An image state outside a metal in a pressing field and a parallel magnetic field

The image charge is 1, so v = 0.25/z. In atomic units H = −½ d²/dz² + V on the continuum z > 0, with a hard wall at 0 and V = −v + 0.001z + 0.0008z², for B = 0.04 and an orbit centred on the wall. Enclose E, the third level.

Bounds are rounded outwards (lower ones down, upper ones up), and coefficients so as to lower each tangent and raise the parabola; even an exact value may get a small safety margin. Gaps and percentages come from the printed numbers.

Since V ≥ −0.25/z, the Coulomb level with two nodes, n = 3, gives E ≥ −0.25²/(2·3²) = −1/288. V is convex in 1/z, so it lies above its tangent at z = 8.2, 0.1777 − 1.2/z. Hence E ≥ 0.1777 − 1.2²/(2·3²) ≥ 0.0977. V is concave in z², so it lies below the parabola −0.0285 + 0.0009394z² that touches at z = 11. Its frequency is ω = √0.0018788, so E ≤ −0.0285 + 5.5ω ≤ 0.2099.

Some values, each from the unrounded v:
z | V | tangent | parabola
0.3 | −0.833 | −3.82 | −0.0284
1 | −0.248 | −1.02 | −0.0276
3 | −0.0731 | −0.222 | −0.0200
5 | −0.0250 | −0.0623 | −0.00502
8 | 0.0280 | 0.0277 | 0.0316
10 | 0.0650 | 0.0577 | 0.0654
20 | 0.328 | 0.118 | 0.347
30 | 0.742 | 0.138 | 0.817
50 | 2.05 | 0.154 | 2.32

Temple's E ≥ ⟨H⟩ − variance/(ρ − ⟨H⟩) needs a floor ρ under all but three levels. The tangent at z = 9.5, with n = 4, gives 0.2355 − 1.713²/(2·4²) ≥ 0.1438, which is below E. Counting nodes in a staircase below V gives ρ = 0.2682.

Lehmann's and Ritz's bounds from z (1 + (α − 0.25)z)exp(−αz), with a geometric sequence of α chosen afresh in each row. The moments (uncertified) are Ritz's, and the variance is that of the mixture with the highest Temple bound. Gaps are relative to the last ⟨v⟩.
functions | first α | ratio | ⟨z⟩ | ⟨v⟩ | variance | lower | upper | gap/⟨v⟩ | seconds, given the α
3 | 0.39 | 1.2 | 8.69 | 0.0842 | 0.0035 | 0.10 | 0.23 | 2.8 | 0.02
4 | 0.4 | 1.2 | 11.6 | 0.0442 | 0.0031 | 0.156 | 0.204 | 1.1 | 0.02
5 | 0.5 | 1.2 | 9.86 | 0.0494 | 0.0015 | 0.173 | 0.191 | 0.39 | 0.03
7 | 0.4 | 1.2 | 10.1 | 0.0460 | 3.2e-4 | 0.1838 | 0.1872 | 0.074 | 0.03
10 | 0.2 | 1.2 | 10.0 | 0.0458 | 1.0e-4 | 0.18555 | 0.18652 | 0.021 | 0.06
14 | 0.3 | 1.2 | 10.0 | 0.0457 | 6.5e-6 | 0.186293 | 0.186362 | 0.0015 | 0.06
19 | 0.2 | 1.2 | 10.0 | 0.0457 | 2.8e-6 | 0.186336 | 0.186356 | 4.4e-4 | 0.09

So 0.186336 ≤ E ≤ 0.186356. Half of the variance comes from z < 16 with three functions, and from z < 17 with 19. Relative to ⟨v⟩, the earlier lower bounds fall short of the best upper one by 415% (Coulomb) and 194% (tangent).

Varying the pressing field:
the pressing field | tangent | parabola | lower | upper
0.00035 | 0.0928 | 0.2026 | 0.179751 | 0.179823
0.0007 | 0.0954 | 0.2066 | 0.183280 | 0.183350
0.001 | 0.0977 | 0.2099 | 0.186336 | 0.186356
0.0014 | 0.1011 | 0.2144 | 0.190293 | 0.190362
0.0028 | 0.1122 | 0.2301 | 0.204145 | 0.204222